Lower bounds from smaller clusters, for a biexciton with hole masses 1.25 and 1 and electron mass 1 in a plane

Four point charges move in a continuous plane, with H = Σ pᵢ²/2mᵢ + Σᵢ<ⱼ qᵢqⱼ/rᵢⱼ and ħ = 1. Particles 1 to 4 have charges +1, +1, −1, −1 and masses 1.25, 1, 1, 1. E is the bottom of the spectrum, at zero total momentum, with identical particles symmetric in space. Labels such as 13 name groups of particles. Bound E by splitting H.

Bounds are rounded outwards (lower ones down, upper ones up). Gaps, and percentages of them, come from the printed numbers.

If H is split into pieces, E is at least the sum of their ground energies. An attraction −g/r with kinetic energy νk²/2, where the momentum k is conjugate to the separation, has the ground energy −2g²/ν. An isolated pair has ν = 1/mᵢ + 1/mⱼ:
attracting pairs | g | ν | energy alone
13, 14 | 1 | 1.8 | −10/9
23, 24 | 1 | 2 | −1

Drop the repulsions (12, 34) and divide each particle's kinetic energy equally among its attractions. Rounded down, the pairs get ν₁₃ = ν₁₄ = 0.9; ν₂₃ = ν₂₄ = 1, so E ≥ −2[2 × 1/0.9 + 2 × 1/1] ≥ −8.4445. Better, particle 1 gives 0.5 to 13 and 0.5 to 14; 2 gives 0.5 to 23 and 0.5 to 24; 3 gives 0.55 to 13 and 0.45 to 23; 4 gives 0.55 to 14 and 0.45 to 24. Then ν₁₃ = ν₁₄ = ν₂₃ = ν₂₄ = 0.95, and E ≥ −2[4 × 1/0.95] ≥ −8.4211.

At zero total momentum p₁ can be eliminated, and any combination Σcₙpₙ with cⱼ − cᵢ = 1 (and c₁ = 0) is conjugate to the separation of i and j. A semidefinite program picks
k₁₃ = 0.55p₂ + p₃ + 0.37p₄, ν₁₃ = 1.338
k₁₄ = 0.55p₂ + 0.37p₃ + p₄, ν₁₄ = 1.338
k₂₃ = −0.59p₂ + 0.41p₃ − 0.16p₄, ν₂₃ = 1.41
k₂₄ = −0.59p₂ − 0.16p₃ + 0.41p₄, ν₂₄ = 1.41
To three decimals, Σνk² is 1.791p₂² + 1.794p₃² + 1.794p₄² + 1.6p₂·p₃ + 1.6p₂·p₄ + 1.61p₃·p₄, and twice the kinetic energy is 1.8p₂² + 1.8p₃² + 1.8p₄² + 1.6p₂·p₃ + 1.6p₂·p₄ + 1.6p₃·p₄. Unrounded, the latter minus the former is positive semidefinite. So E ≥ −2[2 × 1/1.338 + 2 × 1/1.41] ≥ −5.8265.

A triple can also keep part of a repulsion. Each takes a positive part of the kinetic form, which fixes its three ν (rounded here, with their shares of the isolated values; the rest of each is spent in triples that lack that pair). Its energy is at least inf (hφ)/φ for its Hamiltonian h and any φ > 0 (Barta). Here log φ is a polynomial of 255 terms in compactified distances, and Bernstein expansions verify the infimum. With optimized shares:
134: potential −0.53/r₁₃ − 0.53/r₁₄ + 0.55/r₃₄, with ν₁₃ = 0.8906 (49%), ν₁₄ = 0.8906 (49%), ν₃₄ = 0.2393 (12%). Its pair 13 alone would have −0.6308, and the triple is above −0.73948.
234: potential −0.46/r₂₃ − 0.46/r₂₄ + 0.45/r₃₄, with ν₂₃ = 0.8664 (43%), ν₂₄ = 0.8664 (43%), ν₃₄ = 0.1602 (8.0%). Its pair 23 alone would have −0.4885, and the triple is above −0.60556.
123 (and likewise 124): potential −0.47/r₁₃ − 0.54/r₂₃ + 0.5/r₁₂, with ν₁₃ = 0.8306 (46%), ν₂₃ = 1.0107 (51%), ν₁₂ = 0.1801 (10%). Its pair 23 alone would have −0.5770, and the triple is above −0.69111, by a smaller φ of 107 terms.
So E ≥ −0.73948 − 0.60556 − 2 × 0.69111 ≥ −2.7273.

From above, 200 correlated Gaussians give E ≤ −2.3151, in ball arithmetic. Relative to that energy:
pieces | E ≥ | gap | seconds
pairs, equal shares | −8.4445 | 265% | –
pairs, tuned shares | −8.4211 | 264% | –
pairs, mixed momenta | −5.8265 | 152% | 0.02
triples | −2.7273 | 18% | 170
Thus −2.7273 ≤ E ≤ −2.3151, from the row for triples. Triples close 88% of the gap that pairs leave.

The rest is uncertified. The triples' own trial energies add up to −2.6828, so up to about 11% of their gap comes from bounding them, and the rest from the splitting. With the repulsions dropped, the best triples would give about −5.58. In the Gaussian state the repulsion is 0.907 (12) and 0.906 (34), or 52% of the pairs' gap of 3.5114. Each triple's mean in that state exceeds its bound. The last column is the loss, relative to |E|, of the best splitting without that triple and its copies.
triple | mean | excess, over all copies | loss without it
134 | −0.64038 | 0.09910 | 11%
234 | −0.50552 | 0.10004 | 7.8%
123 (×2) | −0.58461 | 0.21300 | 52%

The relaxations' optimal ⟨1/r⟩, beside the Gaussian state's:
pairs | coupling | pairs' optimum | triples' optimum | Gaussians
12 | +1 | dropped | 0.79 | 0.907
13, 14 | −1 | 2.99 | 1.8 | 1.68
23, 24 | −1 | 2.84 | 1.7 | 1.54
34 | +1 | dropped | 0.77 | 0.906